Electrons at fillings 1/4, 3/8 and 5/7 of a Landau level that is 90% n = 1 and 10% n = 0, with Rytova–Keldysh screening

Spin-polarized electrons on the infinite plane are confined to a Landau level that is 90% n = 1 and 10% n = 0, with ν particles per flux quantum. Lengths are in magnetic lengths ℓ, and energies in e²/ℓ. The sheet is polarizable, with screening length 1. The pair potential is v(r) = ∫₀^∞ exp(−z) dz/√(r² + z²), with transform v̂(k) = 2π/(k(1 + k)). The level's form factor is F = 1 − (9/20)x, with x = k². We bound ε, the least interaction energy per particle less the uniform mean field, in this projected model.

Bounds are rounded outwards: lower ones and their terms down, and upper ones (the trial states' energies) up. Gaps and percentages come from the printed numbers.

The guiding centres Rⱼ have a structure factor s = ⟨|Σⱼ exp(ik·Rⱼ)|²⟩/N ≥ 0, averaged over angles and without the mean density's peak. Write x = k² and [f] = ∫s f exp(−x/2) dx. A particle has on average aₘ = 2ν − 2(−1)ᵐ + [Lₘ] ≥ 0 partners of relative angular momentum m, with Laguerre's Lₘ(x). The statistics make aₘ = 0 for even m. Pairs of holes can't be negative in number either, so aₘ ≥ 8 − 4/ν for odd m. With U = (1 − (9/20)x)² v̂/(4π), ε = ε₀ + [U]/2, where ε₀ = −½∫U exp(−x/2) dx = −0.28051, rounded down. Since s ≥ 0, any W ≤ U has [W] ≤ [U]. A certificate is a W whose moment the constraints bound from below. Interval arithmetic proves each inequality for all x > 0.

Those are the pair constraints. For three-fermion operators O, ⟨O†O + OO†⟩ ≥ 0 gives matrix conditions on the same unknowns. T2 is for a pair with odd m and a hole with angular momentum j about it, up to some m + j. Its diagonal is aₘ/4 + [ψ] ≥ 1, where ψ = 2(i!/(i + l)!) xˡ Lᵢ⁽ˡ⁾(x)² exp(−x/2), i = min(m, j) and l = |m − j|. T1 is for three particles, up to some total angular momentum, and starts with 3a₁ + a₃ ≥ 16 − 16/(3ν).

ν = 1/4. Use T2 for m = 1 and j = 2, with ψ = x(2 − x)² exp(−x/2).
W = 0.0394L₀ + 0.017275L₁ + 0.02L₂ + 0.0024L₃ + 0.0155ψ = 0.079075 − 0.064475x + 0.0272x²/2 − 0.0024x³/6 + 0.0155ψ ≤ U

x | 0.5 | 1 | 2 | 4 | 7.3 | 11.9 | 15
U | 0.2488 | 0.0756 | 0.0015 | 0.0533 | 0.2610 | 0.6178 | 0.8759
W | 0.0638 | 0.0372 | 0.0013 | 0.0467 | 0.2602 | 0.6108 | 0.8437

So [W] = 0.09495 − 0.15815ν + 0.0134a₁ + 0.0024a₃ + 0.0155(a₁/4 + [ψ] − 1), and ε ≥ −0.28051 + 0.02770 = −0.25281.

ν = 3/8. Use T2 for m = 1 and j = 2, with ψ = x(2 − x)² exp(−x/2). The optimum with pair constraints alone violates it, with a₁/4 + [ψ] = 0.726.
W = 0.0291L₀ + 0.009725L₁ + 0.0182L₂ + 0.0022L₃ + 0.0125ψ = 0.059225 − 0.052725x + 0.0248x²/2 − 0.0022x³/6 + 0.0125ψ ≤ U

x | 0.5 | 1 | 2.3 | 4 | 6.6 | 11.9 | 15
U | 0.2488 | 0.0756 | 0.0002 | 0.0533 | 0.2116 | 0.6178 | 0.8759
W | 0.0469 | 0.0261 | −0.0001 | 0.0503 | 0.2104 | 0.6079 | 0.8384

So [W] ≥ 0.04274 + 0.0125(a₁/4 + [ψ] − 1) + 0.0022(3a₁ + a₃ − 16/9), and ε ≥ −0.28051 + 0.02137 = −0.25914.

ν = 5/7.
W = 0.0586L₀ + 0.0229L₁ + 0.0323L₂ + 0.0095L₃ + 0.0022L₄ + 0.0003L₅ = 0.1258 − 0.1263x + 0.077x²/2 − 0.0213x³/6 + 0.0037x⁴/24 − 0.0003x⁵/120 ≤ U

x | 0.5 | 1 | 2.2 | 4 | 7.8 | 10 | 15 | 20.1
U | 0.2488 | 0.0756 | 0.00001 | 0.0533 | 0.2974 | 0.4653 | 0.8759 | 1.316
W | 0.0718 | 0.0346 | −0.00004 | 0.0463 | 0.2968 | 0.4545 | 0.8188 | 1.275

So [W] ≥ 0.01956 + 0.0229(a₁ − 12/5) + 0.0095(a₃ − 12/5) + 0.0003(a₅ − 12/5), and ε ≥ −0.28051 + 0.00978 = −0.27073.

Upper bounds come from Hartree–Fock states. Uniform occupation gives νε₀, and each density wave adds its direct energy less its exchange.

State | ν = 1/4 | ν = 3/8 | ν = 5/7
uniform occupation | −0.0701 | −0.1051 | −0.2003
stripes | −0.2069 (period 5.2) | −0.2256 (period 4.9) | −0.2536 (period 5.1)
triangular Wigner crystal | −0.2302 | −0.2356 | −0.2613 (of holes)
triangular crystal of 2-particle bubbles | −0.2047 | −0.2326 | −0.2546 (of holes)
triangular crystal of 3-particle bubbles | −0.1642 | −0.2155 | −0.2415 (of holes)

Optimized lower bounds follow, first from the pair constraints up to a given m, and last with one group of them left out.

Constraints | ν = 1/4 | ν = 3/8 | ν = 5/7 | Time
s ≥ 0 alone | −0.2806 | −0.2806 | −0.2806 | –
m ≤ 1 | −0.2806 | −0.2806 | −0.2806 | 0.04 s
m ≤ 3 | −0.2536 | −0.2619 | −0.2712 | 0.05 s
m ≤ 5 | −0.2506 | −0.2618 | −0.2707 | 0.07 s
m ≤ 7 | −0.2506 | −0.2618 | −0.2705 | 0.07 s
m ≤ 11 | −0.2503 | −0.2612 | −0.2704 | 0.1 s
m ≤ 15 | −0.2500 | −0.2611 | −0.2704 | 0.1 s
m ≤ 19 | −0.2500 | −0.2610 | −0.2703 | 0.2 s
pairs and T1 to 15 | −0.2500 | −0.2595 | −0.2703 | 0.3 s
pairs and T2 to 4 | −0.2500 | −0.2590 | −0.2703 | 0.2 s
pairs and T2 to 10 | −0.2488 | −0.2547 | −0.2686 | 0.8 s
pairs and T1 to 15 and T2 to 16 | −0.2459 | −0.2526 | −0.2677 | 2.0 s
m ≤ 19 without the statistics' zeros | −0.2503 | −0.2617 | −0.2706 | –
m ≤ 19 without aₘ ≥ 0 | −0.2575 | −0.2613 | −0.2703 | –
m ≤ 19 without hole pairs | – | – | −0.2718 | –

With gaps relative to the best trial state's gain over uniform occupation:
At ν = 1/4, −0.2459 ≤ ε ≤ −0.2302 (9.8%); T1 and T2 close 21% of the gap that pairs leave.
At ν = 3/8, −0.2526 ≤ ε ≤ −0.2356 (13%); T1 and T2 close 33% of the gap that pairs leave.
At ν = 5/7, −0.2677 ≤ ε ≤ −0.2613 (10%); T1 and T2 close 29% of the gap that pairs leave.

The first amplitudes at the relaxations' optima are uncertified, and 0 means under 0.0005.

m | 1 | 3 | 5 | 7
pseudopotential Vₘ | 0.370 | 0.278 | 0.218 | 0.185
ν = 1/4: aₘ with pair constraints | 0 | 0 | 0.60 | 5.27
with T1 and T2 | 0 | 0 | 2.34 | 0.94
in the best trial state | 0.06 | 0.54 | 1.42 | 1.78
ν = 3/8: aₘ with pair constraints | 0.45 | 0 | 5.13 | 1.53
with T1 and T2 | 0.37 | 1.32 | 2.53 | 1.46
in the best trial state | 0.46 | 1.80 | 2.13 | 1.34
ν = 5/7: aₘ with pair constraints | 2.40 | 2.40 | 3.49 | 3.83
with T1 and T2 | 2.40 | 2.62 | 3.40 | 2.89
in the best trial state | 2.45 | 2.76 | 3.12 | 3.10